Casimir inequalities for the spin-½ Heisenberg sawtooth chain

Each cell n ∈ ℤ has spins aₙ and bₙ of length ½ (ħ = 1), and

H = Σₙ [aₙ·bₙ + bₙ·aₙ₊₁ + 2 aₙ·aₙ₊₁].

Bound the ground-state energy per cell, e, in exact rationals by adding angular momenta.

Bounds and percentage ranges are rounded outwards (lower ends down, upper ends up), but a fraction's decimal after ≈ is rounded to the nearest. The gap and percentages come from the printed bounds.

Averaged over n, let x = ⟨aₙ·bₙ + bₙ·aₙ₊₁⟩/2 and y = ⟨aₙ·aₙ₊₁⟩, so that e = 2x + 2y. A block here is two groups of spins, with one coupling inside each and one between them. The pairs in a group of total length A add up to [A(A + 1) − Σs(s + 1)]/2, and groups of lengths A ≥ B have a scalar product in [−B(A + 1), AB]. A block's lowest level, averaged over its images under the lattice's symmetries, is a linear inequality on the means, and a linear program combines these.

Single bonds give x ≥ −3/4 and y ≥ −3/4, so e ≥ −3/2 − 3/2 = −3.

Blocks of three spins:
- (a₁ + b₁ + a₂)² ≥ 3/4 (spin ½ or more) puts its three pairs' sum at or above (3/4 − 3×3/4)/2, so 2x + y ≥ −3/4 (the last optimum had −9/4).
- a₂·(a₁ + a₃) ≥ −½×(1 + 1), so y ≥ −1/2 (was −3/4).
Then e = (2x + y) + y ≥ −3/4 − 1/2 = −5/4 = −1.25. An optimal point is x = −1/8, y = −1/2. Such blocks of four, five or six gain nothing in x and y alone.

Bring in the uncoupled p = ⟨aₙ·aₙ₊₂⟩, which must cancel in the end:
- With a₂ + a₃ of length 0 or 1, 2 (a₂ + a₃)·(a₁ + b₂ + a₄) + 5 a₂·a₃ is at least 0 − 15/4 = −15/4 or −5 + 5/4 = −15/4, so 4x + 9y + 4p ≥ −15/4.
- a₁·a₃ ≤ ½×½, so p ≤ 1/4.
Then e = (5/7)(2x + y) + (1/7)(4x + 9y + 4p) − (4/7)p ≥ −15/28 − 15/28 − 1/7 = −17/14 ≈ −1.2143. An optimal point is x = −1/7, y = −13/28, p = 1/4.

Bring in the uncoupled q = ⟨aₙ·bₙ₊₁ + bₙ·aₙ₊₂⟩/2, which must cancel in the end:
- With a₁ + b₁ + a₃ of length ½ or 3/2, 3 a₂·(a₁ + b₁ + a₃) + a₁·b₁ + a₁·a₃ + b₁·a₃ is at least −9/4 − 3/4 = −3 or −15/4 + 3/4 = −3, so 4x + 6y + p + q ≥ −3.
- With a₁ + b₁ of length 0 or 1, −2 a₃·(a₁ + b₁) + a₁·b₁ is at least 0 − 3/4 = −3/4 or −1 + 1/4 = −3/4, so x − 2p − 2q ≥ −3/4.
Then e = (2/5)(2x + y) + (4/15)(4x + 6y + p + q) + (2/15)(x − 2p − 2q) ≥ −3/10 − 4/5 − 1/10 = −6/5 = −1.2. An optimal point is x = −3/20, y = −9/20, p = 9/40, q = 3/40.

All two-group blocks of up to six among seven consecutive spins (ordered a₁, b₁, a₂, …), with 9 unknowns, give e ≥ −279/233 ≈ −1.1974 from 5 inequalities, a separate certificate that is not printed. The uncoupled p and q were picked with hindsight, by trying subsets of the means in this program's certificate.

From above, take products of blocks in which two groups at full length are coupled to their least total spin. The projection theorem gives the moments, and a bond between blocks has their product. Periods of 1, 2, 3 and 4 cells were searched.
- Single spins, repeated every two cells: point a₁, b₂ up and b₁, a₂ down. Then x = (−2×1/4 + 2×1/4)/4 = 0 and y = −1/4, so e ≤ −1/2 = −0.5.
- Pairs, repeated every cell: couple a₁ with b₁ to a singlet, so that ⟨a₁·b₁⟩ = −3/4. Then x = (−3/4 + 0)/2 = −3/8 and y = 0, so e ≤ −3/4 = −0.75.
- Up to five spins, repeated every two cells: couple a₁ + b₂ (spin 1) with b₁ + a₂ (spin 1) to a singlet, so that, for example, ⟨a₁·b₁⟩ = −1/2. Then x = (−2×1/2 + 1/4 + 0)/4 = −3/16 and y = (−1/2 + 0)/2 = −1/4, so e ≤ −7/8 = −0.875.

Numerically, weighted clusters of 13 spins certify e ≥ −1.010 (3 s for the best cluster tried), and a matrix-product state of bond dimension 32 certifies e ≤ −0.983 (2 s). The gap between the rational bounds −279/233 (from all two-group blocks) and −7/8 is 0.322, about 33% of |e| ≈ 0.983. By the numerical bounds, the rational lower bound's own error is 58 to 67% of that gap.

The matrix-product state has x = −0.119, y = −0.373, p = 0.129 and q = 0.018 (uncertified). Its excess over −6/5 is the sum of each inequality's slack times its multiplier:

inequality | slack | multiplier | product
2x + y ≥ −3/4 | 0.139 | 2/5 | 0.056
4x + 6y + p + q ≥ −3 | 0.433 | 4/15 | 0.115
x − 2p − 2q ≥ −3/4 | 0.337 | 2/15 | 0.045

These products, from the rounded means, add up to 0.216.

With coupling J on the y bonds, e = 2x + Jy. Keep to coupled pairs. Other blocks then matter too:
- b₁·(a₁ + a₂) ≥ −½×(1 + 1), so x ≥ −1/2.

J | optimal x, y | e ≥
0 to 1 | −1/2, 1/4 | −1 + (1/4)J
1 to 4 | −1/8, −1/2 | −1/4 − (1/2)J